Lowest level of a quantum-well structure with 450 meV barriers

In this cross-section the outer rectangles reach to infinity. The inner columns are 3, 3 and 4 nm wide, and the inner rows, from the top, 3, 8 and 4 nm high.

  1    2   [3]   4    5
  6   [7]  [8]  [9]  10
[11] [12] [13] [14]  15
 16  [17] [18] [19]  20
 21  [22]  23   24   25

Brackets mark the well material, with V = 0 and effective mass m = 0.025. Elsewhere V = 450 meV and m = 0.067. Bound the lowest level E of −∇·c∇ + V in the plane, where c = (38.1/m) meV·nm², and its binding energy below the continuum of the quantum wells. Then bound the probabilities of some well-occupied rectangles.

Bounds, including those on the binding energy and probabilities, are rounded outwards (lower ones down, upper ones up). Gaps, binding energies and the probabilities' ranges come from the printed bounds.

In meV and nm, c = 1524 in the well and 568.7 outside. Motion along any one column or row costs at least that line's one-dimensional lowest level ε.

line | well widths | ε ≥
column 1, 6, 11, 16, 21 | 8 nm | 80.3
column 2, 7, 12, 17, 22 | unbounded | 0
column 3, 8, 13, 18, 23 | unbounded | 0
column 4, 9, 14, 19, 24 | 15 nm | 34.5
column 5, 10, 15, 20, 25 | no well | 450
row 1, 2, 3, 4, 5 | 3 nm | 216.4
row 6, 7, 8, 9, 10 | 10 nm | 60.6
row 11, 12, 13, 14, 15 | unbounded | 0
row 16, 17, 18, 19, 20 | 10 nm | 60.6
row 21, 22, 23, 24, 25 | 3 nm | 216.4

The outermost lines put the continuum's edge between 80.393 and 80.394. With ε as the potential along the other axis, and the smaller c throughout, the adiabatic bound is E ≥ 35.4 by columns and 28.4 by rows. Hard walls around a 10×15 nm rectangle give E ≤ 1524×13π²/900 ≤ 217.3, too high to show binding.

Hersch's method gives each shared border its own number p, and adds p∫ψ² over that border to the energy on one side and −p∫ψ² on the other, which changes nothing in total. Each rectangle then separates into intervals with these Robin coefficients at their ends (c∂ψ/∂n + pψ = 0), and E is at least the lowest rectangle's level. The table gives each interval's two coefficients and its ground state, with rounded constants and coordinates measured within the rectangle, and adds up the exact levels, each rounded down.

rectangle | x ends: ground state | y ends: ground state | level ≥
1 | (open, −300): exp(0.528x) | (−355, open): exp(−0.624y) | 450 − 158.3 − 221.7 = 70.0
2 | (300, −240): sinh(0.414x + 1.1) | (−400, open): exp(−0.703y) | 450 − 97.3 − 281.4 = 71.3
3 | (240, 280): cos(0.323x − 0.45) | (−370, open): exp(−0.243y) | 159.3 − 89.9 = 69.4
4 | (−280, 235): cosh(0.494(4−x) + 1.2) | (−370, open): exp(−0.651y) | 450 − 138.9 − 240.8 = 70.3
5 | (−235, open): exp(−0.413x) | (−400, open): exp(−0.703y) | 450 − 97.2 − 281.4 = 71.4
6 | (open, −160): exp(0.281x) | (−435, 355): cosh(0.767(3−y) + 1.1) | 450 − 45.1 − 334.2 = 70.7
7 | (160, −10): cos(0.171x − 0.55) | (−175, 400): sin(0.129(3−y) + 0.46) | 44.4 + 25.2 = 69.6
8 | (10, 120): cos(0.163x − 0.040) | (−155, 370): sin(0.140(3−y) + 0.52) | 40.6 + 29.7 = 70.3
9 | (−120, 495): sin(0.164(4−x) + 0.47) | (−155, 370): sin(0.140(3−y) + 0.52) | 40.9 + 29.7 = 70.6
10 | (−495, open): exp(−0.870x) | (−45, 400): sin(0.303(3−y) + 0.41) | 450 − 430.9 + 52.1 = 71.2
11 | (open, −105): exp(0.0689x) | (425, 435): cos(0.225y − 0.89) | −7.3 + 76.8 = 69.5
12 | (105, 0): cos(0.147(3−x)) | (160, 175): cos(0.155y − 0.60) | 32.7 + 36.3 = 69.0
13 | (0, 120): cos(0.156x) | (135, 155): cos(0.145y − 0.55) | 37.0 + 32.0 = 69.0
14 | (−120, 470): sin(0.159(4−x) + 0.48) | (130, 155): cos(0.144y − 0.54) | 38.4 + 31.5 = 69.9
15 | (−470, open): exp(−0.827x) | (45, 45): cos(0.134y − 0.53) | 450 − 388.5 + 10.1 = 71.6
16 | (open, −185): exp(0.325x) | (55, −425): cosh(0.750y + 0.13) | 450 − 60.2 − 320.1 = 69.7
17 | (185, −10): cos(0.183x − 0.59) | (430, −160): sin(0.109y + 0.37) | 51.1 + 18.0 = 69.1
18 | (10, 135): cos(0.172x − 0.038) | (400, −135): sin(0.128y + 0.45) | 44.8 + 24.9 = 69.7
19 | (−135, 480): sin(0.148(4−x) + 0.44) | (490, −130): sin(0.155y + 0.45) | 33.4 + 36.4 = 69.8
20 | (−480, open): exp(−0.844x) | (320, −45): sin(0.213y + 0.36) | 450 − 405.2 + 25.8 = 70.6
21 | (open, −460): exp(0.809x) | (open, −55): exp(0.0967y) | 450 − 372.2 − 5.4 = 72.4
22 | (460, 200): cos(0.354x − 0.71) | (open, −430): exp(0.282y) | 190.7 − 121.4 = 69.3
23 | (−200, 5): cosh(0.413(3−x) + 0.021) | (open, −400): exp(0.703y) | 450 − 97.1 − 281.4 = 71.5
24 | (−5, 335): sin(0.275(4−x) + 0.44) | (open, −490): exp(0.862y) | 450 + 43.1 − 422.3 = 70.8
25 | (−335, open): exp(−0.589x) | (open, −320): exp(0.563y) | 450 − 197.4 − 180.1 = 72.5

Hence E ≥ 69.0, set by rectangles 12 and 13. Subdividing tightens this. Each row below uses the optimal p on its grid for the lower bound, and Rayleigh–Ritz with piecewise biquadratic functions for the upper one. Those end in exponential tails.

parts per inner side | per open side | numbers p | lower | upper | gap/binding | time
1 | 1 | 40 | 69.60 | 78.73 | 114% | 7 ms
2 | 2 | 180 | 71.82 | 72.69 | 11% | 20 ms
4 | 4 | 760 | 72.18 | 72.39 | 2.6% | 70 ms
8 | 8 | 3120 | 72.306 | 72.361 | 0.68% | 0.5 s
16 | 17 | 13284 | 72.342 | 72.357 | 0.19% | 3.9 s

It binds by 8.036 to 8.052 meV (the table divides by the first), where the adiabatic bound allows 45.0 and the certificate 11.4.

Add a potential ±v where the ground state has probability P. As a trial state it gives E(±v) ≤ E ± vP, so with E ≤ 72.357, Hersch's lower bounds on E(+v) and E(−v) confine P.

place | v | E(+v) ≥ | E(−v) ≥ | proved range of P | best trial state
11 | 2 | 72.944 | 71.625 | 29.3% to 36.6% | 33.0%
12 | 5 | 73.098 | 71.493 | 14.8% to 17.3% | 16.0%
13 | 5 | 73.085 | 71.499 | 14.5% to 17.2% | 15.9%
14 | 5 | 72.864 | 71.720 | 10.1% to 12.8% | 11.4%
the barrier | 5 | 72.571 | 72.038 | 4.2% to 6.4% | 5.3%